Which solvable potential comes closest to the field of a Gaussian charge?

In the continuum in three dimensions, H = −½∇² + V(r) in atomic units, with V(r) = −erf(0.1r)/r. With n radial nodes, bound the levels (n = 0, ℓ = 3), (n = 2, ℓ = 1), (n = 0, ℓ = 4) and (n = 2, ℓ = 3) by pointwise comparison with solvable potentials. Errors, in brackets, are relative to the binding energy.

Bounds are rounded outwards (lower ones down, upper ones up). Errors and the gap come from the printed numbers.

Let U be V plus the centrifugal term. If U − W ≥ c everywhere, min–max puts each level above c plus W's level, and U − W ≤ c puts it below. Each c is proved in interval arithmetic, for rounded parameters. Only some of the forms tried are listed. On each side the last is the best, leaving aside any that barely improves on a simpler one. Errors are measured from the middle of the node count's interval.

For n = 0, ℓ = 3, U = −erf(0.1r)/r + 6/r², and a validated node count gives −0.028621 < E < −0.028620.
- The Coulomb form, W = ½[s(s − 1)/r² − b/r], has the level ½[−b²/(2n + 2s)²]. With s = 4 and b = 1.8: W = 6/r² − 0.9/r and U − W ≥ −0.00496, tightest at r ≈ 18. Adding ½[−(1.8/8)²] ≈ −0.02531 gives E ≥ −0.0303 (5.9%).
- The Pöschl–Teller form, W = ½[α²s(s − 1)/sinh²(αr) − α²b(b + 1) sech²(αr)], has the level ½[−α²(b − s − 2n)²] if b > s + 2n. With α = 0.059, s = 3.74 and b = 5.77: W = 0.0178359478/sinh²(0.059r) − 0.06798897745 sech²(0.059r) and U − W ≥ −0.021689, tightest at r ≈ 13 and 25. Adding ½[−(0.059·2.03)²] ≈ −0.007172 gives E ≥ −0.02887 (0.87%).
- From below, the search found no gain from moving s away from 4 in the Coulomb form.
- The oscillator form, W = ½[s(s − 1)/r² + b²r²], has the level ½[b(4n + 2s + 1)]. With s = 4 and b = 0.0103: W = 6/r² + 0.000053045r² and U − W ≤ −0.07086, tightest at r ≈ 21. Adding ½[0.0103·9] ≈ 0.04635 gives E ≤ −0.0245 (14%).
- Pöschl–Teller, with α = 0.04, s = 4 and b = 9.75: W = 0.0096/sinh²(0.04r) − 0.08385 sech²(0.04r) and U − W ≤ 0.00001, tightest at r ≈ 19 and ∞. Adding ½[−(0.04·5.75)²] ≈ −0.02645 gives E ≤ −0.0264 (7.8%).
- Kratzer, with s = 5.21 and b = 2.87: W = 10.96705/r² − 1.435/r and U − W ≤ 0.009609, tightest at r ≈ 9.4 and 22. Adding ½[−(2.87/10.42)²] ≈ −0.037931 gives E ≤ −0.02832 (1.0%).
- From above, the search found no gain from moving s away from 4 in the oscillator form.
The gap is 1.9%. This is how far the two best curves lie from U:
r | 10 | 15 | 20 | 27 | 36
probability inside r | 2% | 17% | 49% | 84% | 98%
Pöschl–Teller, below | 0.000633 | 0.000115 | 0.000147 | 0.000045 | 0.001270
Kratzer, above | 0.000050 | 0.000425 | 0.000043 | 0.000306 | 0.001358

For n = 2, ℓ = 1, U = −erf(0.1r)/r + 1/r², and a validated node count gives −0.021483 < E < −0.021482.
- Coulomb, with s = 2 and b = 1.81: W = 1/r² − 0.905/r and U − W ≥ −0.00468, tightest at r ≈ 18. Adding ½[−(1.81/8)²] ≈ −0.02559 gives E ≥ −0.0303 (41%).
- Pöschl–Teller, with α = 0.052, s = 1.87 and b = 7.34: W = 0.0021995688/sinh²(0.052r) − 0.0827634912 sech²(0.052r) and U − W ≥ −0.01976, tightest at r ≈ 6.6 and 36. Adding ½[−(0.052·1.47)²] ≈ −0.00292 gives E ≥ −0.0227 (5.7%).
- Oscillator, with s = 2 and b = 0.00369: W = 1/r² + 0.00000680805r² and U − W ≤ −0.03581, tightest at r ≈ 42. Adding ½[0.00369·13] ≈ 0.02399 gives E ≤ −0.0118 (45%).
- Pöschl–Teller, with α = 0.026, s = 2 and b = 12.6: W = 0.000676/sinh²(0.026r) − 0.05791968 sech²(0.026r) and U − W ≤ 0.00012, tightest at r ≈ 30 and ∞. Adding ½[−(0.026·6.6)²] ≈ −0.01472 gives E ≤ −0.0146 (32%).
- Kratzer, with s = 3.52 and b = 2.37: W = 4.4352/r² − 1.185/r and U − W ≤ 0.002491, tightest at r ≈ 37. Adding ½[−(2.37/11.04)²] ≈ −0.023042 gives E ≤ −0.02055 (4.3%).

For n = 0, ℓ = 4, U = −erf(0.1r)/r + 10/r², and a validated node count gives −0.019673 < E < −0.019672.
- Coulomb, with s = 5 and b = 1.99: W = 10/r² − 0.995/r and U − W ≥ −0.000184, tightest at r ≈ 25. Adding ½[−(1.99/10)²] ≈ −0.019801 gives E ≥ −0.01999 (1.6%).
- Pöschl–Teller, with α = 0.044, s = 3.99 and b = 6.04: W = 0.0115483368/sinh²(0.044r) − 0.0411609088 sech²(0.044r) and U − W ≥ −0.015845, tightest at r ≈ 17 and 33. Adding ½[−(0.044·2.05)²] ≈ −0.004068 gives E ≥ −0.01992 (1.3%).
- Oscillator, with s = 5 and b = 0.00604: W = 10/r² + 0.0000182408r² and U − W ≤ −0.04974, tightest at r ≈ 30. Adding ½[0.00604·11] ≈ 0.03322 gives E ≤ −0.0165 (16%).
- Pöschl–Teller, with α = 0.029, s = 5 and b = 11.5: W = 0.00841/sinh²(0.029r) − 0.060446875 sech²(0.029r) and U − W ≤ 0.00003, tightest at r ≈ 28 and ∞. Adding ½[−(0.029·6.5)²] ≈ −0.01777 gives E ≤ −0.0177 (10%).
- Kratzer, with s = 5.85 and b = 2.62: W = 14.18625/r² − 1.31/r and U − W ≤ 0.005745, tightest at r ≈ 27. Adding ½[−(2.62/11.7)²] ≈ −0.025073 gives E ≤ −0.01932 (1.8%).

For n = 2, ℓ = 3, U = −erf(0.1r)/r + 6/r², and a validated node count gives −0.012958 < E < −0.012957.
- Coulomb, with s = 4 and b = 2: W = 6/r² − 1/r and U − W ≥ 0, tightest at r = ∞. Adding ½[−(2/12)²] ≈ −0.013889 gives E ≥ −0.01389 (7.2%).
- Pöschl–Teller, with α = 0.034, s = 2.92 and b = 8.63: W = 0.0032404992/sinh²(0.034r) − 0.0480357882 sech²(0.034r) and U − W ≥ −0.012167, tightest at r ≈ 13 and 55. Adding ½[−(0.034·1.71)²] ≈ −0.001690 gives E ≥ −0.01386 (7.0%).
- Oscillator, with s = 4 and b = 0.0016: W = 6/r² + 0.00000128r² and U − W ≤ −0.02051, tightest at r ≈ 73. Adding ½[0.0016·17] ≈ 0.01360 gives E ≤ −0.0069 (47%).
- Pöschl–Teller, with α = 0.014, s = 4 and b = 17.2: W = 0.001176/sinh²(0.014r) − 0.03067792 sech²(0.014r) and U − W ≤ 0.00001, tightest at r ≈ 56 and ∞. Adding ½[−(0.014·9.2)²] ≈ −0.00829 gives E ≤ −0.0082 (37%).
- Kratzer, with s = 4.82 and b = 2.29: W = 9.2062/r² − 1.145/r and U − W ≤ 0.00164, tightest at r ≈ 44. Adding ½[−(2.29/13.64)²] ≈ −0.014093 gives E ≤ −0.01245 (3.9%).

By these comparisons, the step from (n = 0, ℓ = 3) up to (n = 2, ℓ = 1) is between 0.0056 and 0.0084, which proves their order.